Local energies of the spin-(1, ½) Heisenberg comb

Each cell n ∈ ℤ has spins aₙ and bₙ of lengths 1 and ½ (ħ = 1), and

H = Σₙ [aₙ·aₙ₊₁ + 0.5 aₙ·bₙ].

Bound the ground-state energy per cell, e, by Barta's inequality with Jastrow functions.

Bounds are rounded outwards (lower ones down, upper ones and ⟨H⟩ up), but a fraction's decimal after ≈ is rounded to the nearest. Gaps come from the printed bounds.

Turning a₁, b₂, a₃, b₄, … by π about z leaves no positive off-diagonal element. The ground state is then nonnegative, so for any ψ > 0, e is an average of the local energy Hψ/ψ per cell over configurations, and at least its minimum. For spins of length s and z component m, put ψ = φ Π √binomial(2s, s + m). A step from m to m ± 1 then contributes s ∓ m in place of a square root. A pattern lists the sites in the order a₁, b₁, a₂, … and repeats. In patterns, +, 0 and − are m = 1, 0 and −1.

For φ = 1 the local energy is 1.25 on +↑, 0.25 on +↓, −1.25 on 0↑, 0.75 on +↑+↓, −3.25 on +↑−↑, −2.75 on +↑−↓ and −3.75 on +↓−↑, and a search of all patterns finds nothing lower than −3.75.

For φ = Πₙ u^((aᶻₙ)²), lowering aᶻₙ and raising aᶻₙ₊₁ multiplies φ by u^(−2aᶻₙ + 2aᶻₙ₊₁ + 2); lowering aᶻₙ and raising bᶻₙ, by u^(−2aᶻₙ + 1) (with the values before the move).

pattern | local energy | at u = 10/7
+↑ | 1.25 | 1.2500
+↓ | 0.75 − 0.5u⁻¹ | 0.4000
0↑ | −0.25u − u² | −2.3980
+↑+↓ | 1 − 0.25u⁻¹ | 0.8250
+↑−↑ | −1 − 2u⁻² − 0.25u⁻¹ | −2.1550
+↓−↑ | −1.25 − 2u⁻² − 0.5u⁻¹ | −2.5800

Each piece of the local energy depends on at most three consecutive spins, so a configuration is a path through overlapping words, and the lowest is a cycle. The table shows a few, including the lowest from a search of them all, the pattern +↓−↑, so e ≥ −2.58.

For φ = Πₙ u^((aᶻₙ)²) v^(2 bᶻₙaᶻₙ₊₁), lowering aᶻₙ and raising aᶻₙ₊₁ multiplies φ by u^(−2aᶻₙ + 2aᶻₙ₊₁ + 2) v^(−2bᶻₙ₋₁ + 2bᶻₙ); lowering aᶻₙ and raising bᶻₙ, by u^(−2aᶻₙ + 1) v^(−2bᶻₙ₋₁ + 2aᶻₙ₊₁).

pattern | local energy | at u = 15/11, v = 13/11
+↑ | 1.25 | 1.2500
+↓ | 0.75 − 0.5u⁻¹v³ | 0.1448
0↑ | −0.25uv − u² | −2.2624
+↑+↓ | 1 − 0.25u⁻¹v | 0.7833
+↑−↓ | −0.75 − 2u⁻²v² | −2.2522
+↓−↑ | −1.25 − 2u⁻²v⁻² − 0.5u⁻¹v⁻³ | −2.2422
0↑0↓ | −0.25uv⁻¹ − 0.5(u²v⁻² + u²v²) | −2.2527
+↑−↓+↓−↑ | −1 − 0.5(u⁻²v⁻² + u⁻²v²) − u⁻² − 0.125(u⁻¹v⁻³ + u⁻¹v⁻¹) | −2.2389

With words of four spins, the search finds no cycle below the pattern 0↑, so e ≥ −1095/484 ≈ −2.2624.

For φ = Πₙ u^(2 aᶻₙbᶻₙ) v^(aᶻₙaᶻₙ₊₁) w^(2 bᶻₙbᶻₙ₊₁), lowering aᶻₙ and raising aᶻₙ₊₁ multiplies φ by u^(−2bᶻₙ + 2bᶻₙ₊₁) v^(−aᶻₙ₋₁ + aᶻₙ − aᶻₙ₊₁ + aᶻₙ₊₂ − 1); lowering aᶻₙ and raising bᶻₙ, by u^(2aᶻₙ − 1) v^(−aᶻₙ₋₁ − aᶻₙ₊₁) w^(2bᶻₙ₋₁ + 2bᶻₙ₊₁).

pattern | local energy | at u = 6/7, v = 2/3, w = 14/15
+↑ | 1.25 | 1.2500
+↓ | 0.75 − 0.5uv⁻²w⁻² | −0.3570
0↑ | −0.25u⁻¹w⁻² − v⁻¹ | −1.8348
+↑+↓ | 1 − 0.25uv⁻²w² | 0.5800
+↓−↑ | −1.25 − 0.5uv²w² − 2u²v³ | −1.8513001
0↑0↓ | −0.5(u⁻²v⁻¹ + u²v⁻¹) − 0.25u⁻¹w² | −1.8259
+↑+↑−↓−↓ | 0.25 − u⁻²v⁻¹ | −1.7917
+↑0↑−↑0↓ | −0.25(u⁻²v⁻¹ + u²v⁻¹) − 0.0625(u⁻¹w⁻² + u⁻¹w²) − 0.5v⁻¹ − 0.125u | −1.7903
+↑0↑−↓0↓ | 0.125 − 0.5(u⁻²v⁻¹ + v⁻¹) − 0.125u⁻¹ | −1.7917
+↓0↓0↓0↓ | −0.8125 − 0.125(u⁻¹v⁻¹w⁻² + uw⁻²) − 0.0625u⁻¹w⁻² − 0.25v⁻² | −1.8328

With words of seven spins, the search finds no cycle below the pattern +↓−↑, so e ≥ −1.8514.

A matrix-product state of bond dimension 32 gives e ≤ −1.638. Each row below optimizes one factor for every product of z components of its type and of even degree. Distances count places in the order above. The factors printed above were simplified, so a row of the same type can do better. A gap is the distance to −1.638 as a fraction of |e| ≈ 1.638.

products | factors | e ≥ | gap | some lowest patterns | ⟨H⟩ in ψ | time
one site | 1 | −2.520 | 54% | 0↑, +↓−↑ | −1.098 | 0.01 s
pairs, distance ≤ 1 | 3 | −2.250 | 37% | 0↑, 0↓, +↑−↓ | −1.077 | 0.01 s
pairs, distance ≤ 2 | 5 | −1.832 | 12% | +↓−↑, 0↑0↓, +↑+↑−↓−↓ | −1.553 | 0.04 s
pairs, distance ≤ 3 | 7 | −1.807 | 10% | +↑−↓, +↓−↑, 0↑0↓ | −1.545 | 0.07 s
pairs, distance ≤ 4 | 9 | −1.800 | 9.9% | +↑−↓, +↓−↑, 0↑0↓ | −1.552 | 0.3 s
degree ≤ 4, distance ≤ 2 | 9 | −1.809 | 10% | +↓−↑, 0↑0↓, +↑0↓−↑0↓ | −1.531 | 0.04 s
degree ≤ 4, distance ≤ 3 | 19 | −1.785 | 9.0% | +↑−↑, +↑−↓, +↓−↑ | −1.554 | 0.2 s

So local energies and that state give −1.785 ≤ e ≤ −1.638. The lower bound comes from the optimized factors of the row “degree ≤ 4, distance ≤ 3”, by a separate certificate that is not printed. For comparison, locally translation-invariant density matrices on nine spins give e ≥ −1.689 (2 s), a gap of 0.051, which is 2.9 times narrower than the 0.147 of local energies. Altogether, with those density matrices, −1.689 ≤ e ≤ −1.638.